A donor in a flat parabolic wire and a perpendicular magnetic field

The confinement has ω_x = 2, and B = 0.5 lies along z. In effective atomic units and without spin, H = ½(p + A)² + 2x² − 1/r, with A = (0, ½x). Enclose E, the lowest level with odd parity under (x, y) → (−x, −y), in the 2D continuum.

Bounds, including intermediate ones, are rounded outwards (lower ones down, upper ones up). Gaps and percentages come from the printed numbers.

Expanded, H = H₀ − 1/r with H₀ = ½p² + 2.125x² + ½x p_y. Its normal modes have Ω⁴ − 4.25Ω² = 0, or Ω = 0 and 2.062. So its spectrum in the sector starts at E₀ ≈ 1.031.

By the diamagnetic inequality, 0.47(p + A)² − 1/r ≥ −2/0.94. The rest of H is at least 0.2454, so E ≥ −1.8823. Giving 0.27p² to the attraction puts its level n = 3/2 at −(2/9)/0.54. Then H₀ − 0.27p² has Ω⁴ − 1.955Ω² = 0, or Ω = 0 and 1.3982, so it's at least 0.6991. Together, E ≥ 0.2875. From above, the trial function r e^(−λr) with n, m = 3/2, −1 has ⟨H⟩ = 0.5λ² − (2/3)λ − 0.25 + 5.3125/λ², and λ = 2 gives E ≤ 1.7448.

To prove E ≥ ε, show that H − ε has no negative eigenvalue. For a share t of the kinetic energy, write H − ε = [t(p² + λ²)/2 − 1/r] + W. The bracket is diagonal in the Sturmians, which are Coulomb functions with the common exponent λ and ⟨1/r⟩ = 1. Its entries are tλn − 1, with n = radial nodes + |m| + ½, so only the first few are negative. If W ≥ 0, then W ≥ WP(PWP)⁻¹PW for any projector P (Aronszajn), and with P on a few Sturmians that leaves a finite matrix.

Now P takes all Sturmians with n ≤ N. The upper bound is Rayleigh–Ritz's in the same shells, with its own λ, and both are checked in interval arithmetic.
N | functions | λ | t | lower | upper | gap/binding | seconds, given λ
3/2 | 2 | 2.2 | 0.23 | 0.34 | 1.20 | 2.1 | 0.02
5/2 | 4 | 1.6 | 0.32 | 0.44 | 1.07 | 1.6 | 0.01
7/2 | 8 | 2.5 | 0.15 | 0.48 | 0.78 | 0.74 | 0.01
11/2 | 18 | 2.5 | 0.13 | 0.545 | 0.677 | 0.33 | 0.02
15/2 | 32 | 3 | 0.088 | 0.585 | 0.646 | 0.15 | 0.02
21/2 | 60 | 2.5 | 0.115 | 0.607 | 0.6340 | 0.067 | 0.03
29/2 | 112 | 3 | 0.081 | 0.6218 | 0.6278 | 0.015 | 0.04
41/2 | 220 | 3 | 0.08 | 0.62580 | 0.62660 | 0.0020 | 0.1
57/2 | 420 | 4 | 0.047 | 0.626450 | 0.6264940 | 1.1e-4 | 0.3
73/2 | 684 | 4 | 0.047 | 0.6264876 | 0.6264903 | 6.7e-6 | 1
With E₀ ≈ 1.03077641, the binding energy obeys 0.4042861 ≤ E₀ − E ≤ 0.4042889, and relative gaps use its lower end. The earlier lower bounds fall short of the best upper one by 621% (diamagnetic inequality) and 84% (shared kinetic energy). For a host like GaN (mass 0.22, permittivity 9.5) the energy unit is 66.3 meV, so this level lies about 26.8 meV below E₀ at 63.0 T.

Keeping only the lowest angular momenta, at N = 41/2 and the same λ, with t searched afresh:
max abs(m) | its weight in ψ at N = 73/2 (uncertified) | lower | upper
1 | 0.7927 | 0.37 | 1.03
3 | 0.1548 | 0.50 | 0.75
5 | 0.0377 | 0.562 | 0.672
7 | 0.0103 | 0.592 | 0.645
9 | 0.0030 | 0.608 | 0.6339

The best Ritz function's moments (uncertified), with the first trial's in brackets, are ⟨1/r⟩ ≈ 0.712 (1.33), ⟨x²⟩ ≈ 0.240 (0.625), ⟨y²⟩ ≈ 4.22 (0.625) and ⟨L_z⟩ ≈ −0.0311 (−1.00).

Varying B:
B | E₀ | binding at least | at most
0.175 | 1.004 | 0.38709 | 0.38715
0.35 | 1.015 | 0.39437 | 0.39443
0.5 | 1.031 | 0.40428 | 0.40429
0.7 | 1.059 | 0.42233 | 0.42238

The sector's lowest level of H + gx² is concave in g, and its slope is the mean ⟨x²⟩. So the chords between lower bounds at ±g and E ≤ 0.6264903 enclose that mean.
g | lower at g | lower at −g | mean ≥ | ≤
0.6 | 0.7612890 | 0.4698805 | 0.224 | 0.262
0.06 | 0.6407862 | 0.6119773 | 0.2382 | 0.2419
0.006 | 0.6279268 | 0.6250462 | 0.2394 | 0.2407